Three spinless fermions in a quartic double well, in one dimension

Three spinless fermions (ħ = m = 1) move in the continuum on the whole line, in the potential v(x) = 0.1x⁴ − 0.6x² + 0.5x. They have the Rydberg-dressed repulsion w(r) = 0.5/[1 + (r/2)⁶]. E is the lowest level, and E′ the second level.

Bounds, including those on orbital energies, are rounded outwards (lower ones down, upper ones up). Tabulated gaps come from the printed numbers.

Cutting the line at ±5 with Neumann conditions can only lower E, and v ≥ 45.000 outside. With one, two or three particles out there, their repulsion dropped and the rest bounded as below, the energy is at least −0.572 + 45.000 = 44.428, −0.986 + 2 × 45.000 = 89.014 or 3 × 45.000 = 135.000. So a lower bound for |x| < 5 holds on the whole line, up to 44.428.

Inside the cuts, orbitals 1 to 5 have energies of at least −0.986, 0.186, 0.705, 1.634, 2.683. Dropping w gives E ≥ −0.986 + 0.186 + 0.705 = −0.095.

A preliminary trial state gives E ≤ 0.6. Bazley's inequality w ≥ P[P(w + c)⁻¹P]⁻¹P − c holds for any projection P and shift c > 0. If P keeps the orbital products with energy under the cutoff 0.6 + 3c, all others stay at or above 0.6, and a finite matrix gives the bound. Projected singly, the pairs in the orbitals (1,2,3), even or odd under exchange, would trade means for harmonic means:
pair | number | ⟨w⟩ | 1/⟨1/(w + 0.2)⟩ − 0.2
(1,2) odd | 1 | 0.297 − 0.026 ≈ 0.271 | 0.192
(1,3) odd | 1 | 0.246 − 0.010 ≈ 0.236 | 0.142
(2,3) odd | 1 | 0.317 − 0.101 ≈ 0.216 | 0.135
First order is about −0.095 + 0.271 + 0.236 + 0.216 ≈ 0.628. The cutoff 1.2 keeps two states and gives 0.507. The best trial state's main configurations in the first eight orbitals have these uncertified weights.
orbitals | energy | in that matrix's lowest state | in the best trial state
(1,2,3) | −0.986 + 0.186 + 0.705 = −0.095 | 0.9881 | 0.9800
(1,3,4) | −0.986 + 0.705 + 1.634 = 1.353 | left out | 0.0087
(1,2,4) | −0.986 + 0.186 + 1.634 = 0.834 | 0.0119 | 0.0080
(1,2,5) | −0.986 + 0.186 + 2.683 = 1.883 | left out | 0.0024
(2,3,4) | 0.186 + 0.705 + 1.634 = 2.525 | left out | 0.0007
all others | – | under 0.0005 | 0.0002

Rayleigh–Ritz with walls at ±5 gives upper bounds, and gaps are relative to w's effect, 0.694.
c | cutoff | Neumann states | lower | upper | gap | time
0.2 | 1.2 | 2 | 0.50 | 0.63 | 19% | 40 ms
0.7 | 2.7 | 6 | 0.588 | 0.601 | 1.9% | 40 ms
1.5 | 5.1 | 16 | 0.5983 | 0.5996 | 0.19% | 40 ms
3 | 9.6 | 47 | 0.59911 | 0.59940 | 0.042% | 60 ms
7 | 21.6 | 227 | 0.599308 | 0.599320 | 0.0017% | 90 ms
At the fixed cutoff 9.6, c = 0.15 gives 0.59684, c = 1.5 gives 0.59888, c = 3 gives 0.59911 and c = 3.3 gives only the omitted states' 9.6 − 3 × 3.3 = −0.3. Altogether 0.599308 ≤ E ≤ 0.599320. Even without w, the enclosures of the orbital energies would leave a gap of 6.1×10⁻⁶.

The same method encloses the other states.
state | bound without w (inside the cuts) | main orbitals and weight | lower | upper | minus E
second level | 0.834 | (1,2,4), 93% | 1.604495 | 1.604508 | [1.005175, 1.005200]
third level | 1.353 | (1,3,4), 92% | 2.078808 | 2.078822 | [1.479488, 1.479514]

Other repulsions give:
w | E | E′ − E
0.05/[1 + (r/2)⁶] | [−0.02131, −0.02130] | [0.93803, 0.93806]
0.125/[1 + (r/2)⁶] | [0.08544, 0.08545] | [0.95129, 0.95132]
0.25/[1 + (r/2)⁶] | [0.26026, 0.26027] | [0.97173, 0.97176]
0.75/[1 + (r/2)⁶] | [0.92589, 0.92590] | [1.02835, 1.02838]